First stop band for sound in a laminate of four layers

Longitudinal waves cross an infinite laminate of period 1, obeying −(p u′)′ = λ w u with λ = (2πν)². Its layers have thicknesses d = 0.2, 0.6, 0.1 and 0.1, moduli p = 10, 4, 4 and 1, and densities w = 1, 1, 3 and 3. Bound the frequencies ν₁ and ν₂ at the edges of the first gap.

Bounds are rounded outwards (lower ones down, upper ones up). Percentages come from the printed numbers, and those after “at least” are rounded down.

The edges are the two lowest antiperiodic eigenvalues λⱼ = 1/xⱼ, and by Hadamard's theorem the period's transfer matrix has (2 + tr T)/4 = Π(1 − λxⱼ). A layer with r = d/p, m = wd and φ² = λrm multiplies (u, pu′) by [[cos φ, r sin φ/φ], [−λm sin φ/φ, cos φ]]. The running product T is a power series with exact rational coefficients, shown here cut short and rounded:

through layer | r | m | T₁₁ | T₁₂ | T₂₁ | T₂₂
1 | 0.02 | 0.2 | 1 − 0.002λ + 6.6667×10⁻⁷λ² | 0.02 − 1.3333×10⁻⁵λ | −0.2λ + 0.00013333λ² | 1 − 0.002λ + 6.6667×10⁻⁷λ²
2 | 0.15 | 0.6 | 1 − 0.077λ + 0.00089817λ² | 0.17 − 0.0034633λ | −0.8λ + 0.019333λ² | 1 − 0.059λ + 0.00061617λ²
3 | 0.025 | 0.3 | 1 − 0.10075λ + 0.0016976λ² | 0.195 − 0.0056071λ | −1.1λ + 0.045808λ² | 1 − 0.11375λ + 0.0019425λ²
4 | 0.1 | 0.3 | 1 − 0.22575λ + 0.0083772λ² | 0.295 − 0.020407λ | −1.4λ + 0.094033λ² | 1 − 0.18725λ + 0.0056609λ²

The full, unrounded product has
(2 + tr T)/4 ≈ 1 − 0.10325 λ + 0.00350952 λ² − 4.65518×10⁻⁵ λ³ + 3.26928×10⁻⁷ λ⁴ − 1.42041×10⁻⁹ λ⁵ + …

The xⱼ are the Green's operator's eigenvalues, all positive, and Newton's identities give its traces sₙ = Σ xⱼⁿ:
s₁ = Σr Σm/4 = 0.295×1.4/4 = 0.10325
s₂ ≈ 0.10325 s₁ − 0.00350952 × 2 ≈ 0.00364152
s₃ ≈ 0.10325 s₂ − 0.00350952 s₁ + 4.65518×10⁻⁵ × 3 ≈ 0.000153284
s₄ ≈ 0.10325 s₃ − 0.00350952 s₂ + 4.65518×10⁻⁵ s₁ − 3.26928×10⁻⁷ × 4 ≈ 6.54535×10⁻⁶
s₅ ≈ 0.10325 s₄ − 0.00350952 s₃ + 4.65518×10⁻⁵ s₂ − 3.26928×10⁻⁷ s₁ + 1.42041×10⁻⁹ × 5 ≈ 2.80720×10⁻⁷

Since x₁ ≤ s₁, ν₁ ≥ 0.495 (Lyapunov, Krein). The ratio sₙ/sₙ₋₁ bounds x₁ from below, being a weighted mean of the xⱼ. Likewise the roots of (s₃ − xs₂)(s₅ − xs₄) = (s₄ − xs₃)² are Ritz values, and bound x₁ and x₂ from below. From these s₂ to s₅, x² − 0.055894x + 0.00055533 ≈ 0, so x₁ ≥ 0.042970 and x₂ ≥ 0.0129. Each leaves less of s₅ for the other: x₁⁵ + x₂⁵ ≤ s₅, with x₂ ≤ x₁, gives x₁ ≤ 0.048927 and x₂ ≤ 0.0423. The exact traces confirm all four. Without rounding, in terms of ν = 1/(2π√x), and ending at other traces, against a true gap of about 0.04597 (uncertified, from the roots of 2 + tr T):

last trace | ν₁ | ν₂ | share of the gap proved
1 | ≥ 0.495 | ≥ 0.700 | none
2 | [0.647, 0.848] | ≥ 0.770 | none
3 | [0.687, 0.776] | ≥ 0.772 | none
4 | [0.707, 0.770] | [0.773, 2.863] | 6.53%
5 | [0.719, 0.768] | [0.774, 1.400] | 13.1%
6 | [0.733, 0.764] | [0.778, 0.887] | 30.5%
7 | [0.7484, 0.7550] | [0.790, 0.807] | 76.1%
8 | [0.75141, 0.75219] | [0.7966, 0.7988] | 96.6%
9 | [0.751740, 0.751828] | [0.79760, 0.79788] | 99.6%

Nine traces take 34 ms and forbid 0.751828 < ν < 0.79760, a band 5.9% as wide as its central frequency. By their upper bounds, the two edges supply at least 43% and 38% of s₁, and 58% and 41% of s₃. The travel time is Σ√(rm) ≈ 0.063246 + 0.30000 + 0.086603 + 0.17321, so Bragg's condition gives ν ≈ 0.802, above the gap.